Four strictly correlated electrons in a dome-shaped dot

In the continuous plane, four electrons have a density ρ ∝ (1 − r²/4)² for r < 2. Pairs at distance d repel with w = 1/d. V is the least mean repulsion of any plan, a joint distribution of the 4 positions with density ρ.

Bounds on V and on integrals are rounded outwards (lower ones down, upper ones up), and percentages come from the printed numbers. The tangent's constant term is rounded down.

For a closed-form bound, project each position stereographically to a unit vector X in three dimensions, with r = 0.92 on the equator. Then 1/d = cc′/|X − X′| for c² = 1.84/(0.8464 + r²). By its tangent in |X − X′|² near 1.6², 1/|X − X′| is at least 0.6933 + 0.2441 X·X′. The pair sums are squares of Σc and ΣcX less self-terms, and a mean square is at least the squared mean. With ∫ρc ≥ 4.248, ∫ρc² ≤ 4.693 and |∫ρcX| ≥ 0.69, this gives V ≥ ½[0.6933(4.248² − 4.693) + 0.2441(0.69² − 4.693)] ≥ 4.11.

Upper bounds. The mean number N(r) within r is 1, 2, … at r = 0.605, 0.908, 1.22. Cut ρ into 1600 thin annuli of equal weight, deal them into 400 equally likely configurations, optimize each one's angles and rotate it at random. Placing electrons at N(r) = t, 1 + t, 2 + t, … for 0 < t < 1 gives V ≤ 4.24018, the zigzag t, 2 − t, 2 + t, 4 − t gives 4.17478, and annealing the deal gives 4.16947 (3 s).

Lower bounds. Suppose w ≥ g = u(r) + u(r′) + Σ_{l≤L} K_l(r, r′) cos lθ at all radii and mutual angles θ, where each kernel K_l is positive semidefinite. Summed over all pairs and self-pairs, its term is a sum of squared multipole moments, which average at least those of ρ (zero for l > 0). So V ≥ 3∫ρu + ½∬ρρK₀ − ½Σ∫ρK_l(r, r). A semidefinite program finds g in 16 radial splines, and interval arithmetic checks it everywhere, lowering it slightly where needed. Gaps to the best plan are relative to its repulsion:
L | unknowns | V ≥ | gap | time | g at r = r′ = 0.91
0 | 136 | 3.51140 | 16% | 5 s | 0.549
1 | 272 | 4.11856 | 1.2% | 6 s | 0.757 + 0.253 cos θ
2 | 408 | 4.16735 | 0.051% | 7 s | 0.832 + 0.342 cos θ + 0.059 cos 2θ
3 | 544 | 4.16759 | 0.045% | 8 s | 0.834 + 0.344 cos θ + 0.060 cos 2θ
Terms of g under 0.0005 in size are left out.

So 4.16759 ≤ V ≤ 4.16947. What follows is uncertified.

The bound's derivative approximates the Kantorovich potential v = δV/δρ; a trap −v would balance the repulsion. The last three columns are averages over the best plan, for an electron at r and for the count within r:
r | N(r) | ρ | v − v(1.6) | r² × outward force | distance to nearest neighbour | count's variance
0.26 | 0.20 | 0.92 | 1.54 | 0.05 | 1.1 | 0.16
0.46 | 0.60 | 0.86 | 1.35 | 0.23 | 1.2 | 0.24
0.6 | 0.99 | 0.79 | 1.18 | 0.44 | 1.2 | 0.01
0.73 | 1.40 | 0.72 | 1.02 | 0.67 | 1.2 | 0.25
0.85 | 1.80 | 0.64 | 0.859 | 0.95 | 1.1 | 0.16
0.97 | 2.21 | 0.56 | 0.700 | 1.25 | 1.1 | 0.26
1.1 | 2.64 | 0.46 | 0.532 | 1.52 | 1.2 | 0.24
1.2 | 2.95 | 0.39 | 0.411 | 1.71 | 1.2 | 0.10
1.4 | 3.47 | 0.25 | 0.190 | 2.02 | 1.3 | 0.25
1.6 | 3.81 | 0.12 | 0 | 2.26 | 1.5 | 0.15

How closely the rounded series for g follow w at r = r′ = 0.91 (rounded and not yet lowered, they can slightly exceed it):
θ | w | L = 1 | L = 2 | L = 3
15° | 4.210 | 1.001 | 1.213 | 1.218
30° | 2.123 | 0.976 | 1.158 | 1.162
45° | 1.436 | 0.936 | 1.074 | 1.077
60° | 1.099 | 0.884 | 0.974 | 0.976
75° | 0.903 | 0.822 | 0.869 | 0.871
90° | 0.777 | 0.757 | 0.773 | 0.774
105° | 0.693 | 0.692 | 0.692 | 0.693
120° | 0.634 | 0.631 | 0.632 | 0.632
150° | 0.569 | 0.538 | 0.565 | 0.566
180° | 0.549 | 0.504 | 0.549 | 0.550

Each program's dual is a relaxed pair distribution. In any plan 4 + 2⟨Σ_{i<j} cos lθ⟩ is a mean square, but these distributions need to keep it nonnegative only for l ≤ L:
l | L = 1 | L = 2 | L = 3 | plan
1 | 0.1 | 0.2 | 0.2 | 0.2
2 | −5 | 0.3 | 0.3 | 0.1
3 | 13 | 2.0 | 2.4 | 1.8
4 | 6 | 12 | 12 | 10
5 | −5 | −1.0 | −0.9 | 2.3
6 | 7 | 5 | 4 | 2.2

Some of the plan's configurations, as radii and angles from the outermost, with their repulsion before rounding:
1.3 at 0°, 1.2 at 143°, 0.89 at 251°, 0.18 at 66°: repulsion 4.19
1.4 at 0°, 1.1 at 160°, 0.82 at 261°, 0.32 at 70°: repulsion 4.18
1.4 at 0°, 1.0 at 169°, 0.76 at 268°, 0.42 at 72°: repulsion 4.18
1.6 at 0°, 0.95 at 173°, 0.70 at 274°, 0.50 at 71°: repulsion 4.12
1.7 at 0°, 0.93 at 178°, 0.63 at 280°, 0.57 at 76°: repulsion 4.11